Frustrating spins 1/2 on a pair of butterflies linked at the wing tips

All 8 sites have spin s = 1/2. H = Σ J Sᵢ·Sⱼ over 12 bonds:
J = 1 on 1–2, 1–3, 1–4, 3–7, 4–8, 5–7, 5–8, 6–7, 6–8
J = x on 2–3, 2–4, 5–6
As x rises from 0, bound the first point x* at which the ground state's total spin changes.

Bounds are rounded outwards (lower ones down, upper ones up), and the intercepts and slopes of the states' lines are rounded up. Percentages come from the printed bounds.

Write H = A + xB. For x ≤ 0, Lieb–Mattis applies to the sublattices {1,7,8} and {2…6}, of spins 3×1/2 = 3/2 and 5×1/2 = 5/2, so S = 1. Let E be the lowest energy with S = 1, and F that of the other 4 sectors. Certified diagonalization (<0.1 s) gives, at x = 0:
S | multiplets | energy ≥ | slope ⟨B⟩ ≤
0 | 14 | −3.166 | −0.210
1 | 28 | −3.619 | 0.702
2 | 20 | −2.276 | 0.693
3 | 7 | −0.218 | 0.711
4 | 1 | 2.249 | 0.751

Split B into solvable pieces, with S(…) summing spins:
  S₂·S(3,4) ≥ −(1/2)×(1 + 1) = −1
  S₅·S₆ ≥ −(1/2)×(1/2 + 1) = −0.75
So B ≥ −1 − 0.75 = −1.75. By Weyl, F ≥ −3.166 − 1.75x while E's state at x = 0 gives E ≤ −3.618 + 0.702x, so x* ≥ 0.452/2.452 ≥ 0.184.

E and F are concave, so they lie above their chords and below their states' lines ⟨A⟩ + x⟨B⟩. The spin holds while one of E's lines is under F's chords, and has changed once one of F's lines is under E's chords. A coarse scan first finds the spin changed at x = 0.5, so start there.
x = 0.5: E ≥ −3.279 with line −3.604 + 0.653x, and F ≥ −3.393 (S = 0) with line −3.091 − 0.603x.
  −3.604 + 0.653x minus F's chord is −0.438 at 0 and 0.1155 at 0.5, so x* ≥ 0.5×0.438/0.5535 ≥ 0.395.
  −3.091 − 0.603x minus E's chord is 0.528 at 0 and −0.1135 at 0.5, so x* ≤ 0.5×0.528/0.6415 ≤ 0.412.
x = 0.4: E ≥ −3.3442 with line −3.6112 + 0.6679x, and F ≥ −3.3344 (S = 0) with line −3.1079 − 0.5659x.
  [0, 0.4] is safe: at worst, at 0.4, −3.344 < −3.335.
  −3.6112 + 0.6679x minus F's chord is −0.00964 at 0.4 and 0.11575 at 0.5, so x* ≥ 0.4 + 0.1×0.00964/0.12539 ≥ 0.4076.
  −3.1079 − 0.5659x minus E's chord is 0.00994 at 0.4 and −0.11185 at 0.5, so x* ≤ 0.4 + 0.1×0.00994/0.12179 ≤ 0.4082.

So 0.4076 ≤ x* ≤ 0.4082. The width is 0.15% of the lower end, and Weyl's bound reached 45% of that end. To first order in x, S = 0 would cross at (−3.166 + 3.619)/(0.702 + 0.21) ≈ 0.497. Classical spins start to cant near 0.333. Further diagonalization finds a ground state with S = 0 at x = 0.409, 0.5, 1 and 1.5; S = 1 at x = 2, 3, 5 and 10.